The magnetization curve of a spin-½ Heisenberg strip with four sites, one triangle and one pendant spin per cell

Each cell n ∈ ℤ has spins aₙ, bₙ, cₙ and dₙ of length ½ (ħ = 1), and

H = H₀ − h Sᶻ_total, with H₀ = Σₙ [−aₙ·bₙ − bₙ·cₙ + 1.5 (aₙ·cₙ + cₙ·aₙ₊₁) − bₙ·dₙ].

Bound M, the ground state's Sᶻ per cell, for h ≥ 0.

Bounds on energies, M and h are rounded outwards (lower ones down, upper ones up). Widths come from the printed bounds.

Let e(h) be the ground-state energy per cell. At h = 1.8, the translates of

K = −a₂·b₂ − b₂·c₂ + 1.5 a₂·c₂ − b₂·d₂ + 0.75 c₁·a₂ + 0.75 c₂·a₃ − 1.4 aᶻ₂ − 0.4 aᶻ₃ − 1.8 bᶻ₂ − 0.4 cᶻ₁ − 1.4 cᶻ₂ − 0.9 dᶻ₁ − 0.9 dᶻ₂

add up to H. The lowest sectors of K begin at −3.038 for total Sᶻ = ½ (35 states), −3.938 for 3/2 (21), −3.95 for 5/2 (7) and −3.6 for 7/2 (1). So e(1.8) ≥ −3.95.

Below, L ≤ e comes in the same way from clusters of up to eleven spins, with optimized weights. These are separate certificates, which are not printed, and L(1.8) = −3.891 improves on the bound from K. A matrix-product state with ⟨H₀⟩ ≤ ε and magnetization m (both rounded safely) gives e ≤ U = ε − hm, rounded up. Reversing all spins shows that M ≥ 0 for h > 0. A ground state at h is a trial state at h′, so (h′ − h)M ≤ U(h) − L(h′), and the best h′ on each side gives the last column. A cluster certificate proves M = 2 for h > 2.501.

h | ε | m | U | L | proved M
0 | −1.6675 | 0 | −1.6675 | −1.722 | within ±1.13
0.2 | −1.6339 | 1.0764 | −1.8491 | −1.904 | 0.63 to 1.22
0.4 | −1.6206 | 1.1214 | −2.0691 | −2.119 | 0.86 to 1.27
0.6 | −1.5999 | 1.1628 | −2.2975 | −2.344 | 0.98 to 1.32
0.8 | −1.5706 | 1.2046 | −2.5342 | −2.58 | 1.05 to 1.36
1 | −1.5312 | 1.2483 | −2.7795 | −2.827 | 1.10 to 1.39
1.2 | −1.48 | 1.2948 | −3.0337 | −3.085 | 1.14 to 1.43
1.4 | −1.4145 | 1.3451 | −3.2976 | −3.351 | 1.19 to 1.48
1.6 | −1.331 | 1.4007 | −3.5721 | −3.618 | 1.24 to 1.53
1.8 | −1.2237 | 1.4638 | −3.8585 | −3.891 | 1.28 to 1.61
2 | −1.0819 | 1.5383 | −4.1585 | −4.183 | 1.35 to 1.69
2.2 | −0.8823 | 1.6331 | −4.4751 | −4.501 | 1.46 to 1.80
2.4 | −0.5473 | 1.7781 | −4.8147 | −4.834 | 1.57 to 1.93
2.6 | 0 | 2 | −5.2 | −5.2 | 2

The trial magnetization rises at every step of this grid until it saturates.

At h = 1.2, the rows 0.6 and 1.8 give (−2.344 + 3.0337)/0.6 ≤ M ≤ (−3.0337 + 3.891)/0.6. That interval depends on the cluster (a run of sites in the order a₁, b₁, c₁, d₁, a₂, …) as follows.

best of up to three clusters of each length, by the sum of both L | L(0.6) | L(1.8) | M(1.2) | width, as a part of saturation | time
a₁…a₂ | −2.571 | −4.08 | 0.77 to 1.75 | 49% | 0.06 s
a₁…b₂ | −2.57 | −4.08 | 0.77 to 1.75 | 49% | 0.1 s
c₁…a₃ | −2.406 | −3.95 | 1.04 to 1.53 | 25% | 0.1 s
b₁…a₃ | −2.406 | −3.95001 | 1.04 to 1.53 | 25% | 0.2 s
a₁…a₃ | −2.385 | −3.901 | 1.08 to 1.45 | 19% | 0.3 s
a₁…b₃ | −2.385 | −3.901 | 1.08 to 1.45 | 19% | 0.6 s
first table (up to 11 spins) | −2.344 | −3.891 | 1.14 to 1.43 | 15% | 1 s

The rounded table can't prove an exactly flat plateau, but it limits how wide one can be. A state of magnetization M has ⟨H₀⟩ ≥ L + hM for every row of the first table. To be a ground state it must lie at or below every trial energy, which is possible only between the fields listed here for chosen values of M.

M | ⟨H₀⟩ ≥ | lowest h | highest h
0 | −1.722 | 0 | (−1.6339 + 1.722)/1.0764 ≤ 0.09
1 | −1.704 | 0 | (−1.5999 + 1.704)/(1.1628 − 1) ≤ 0.64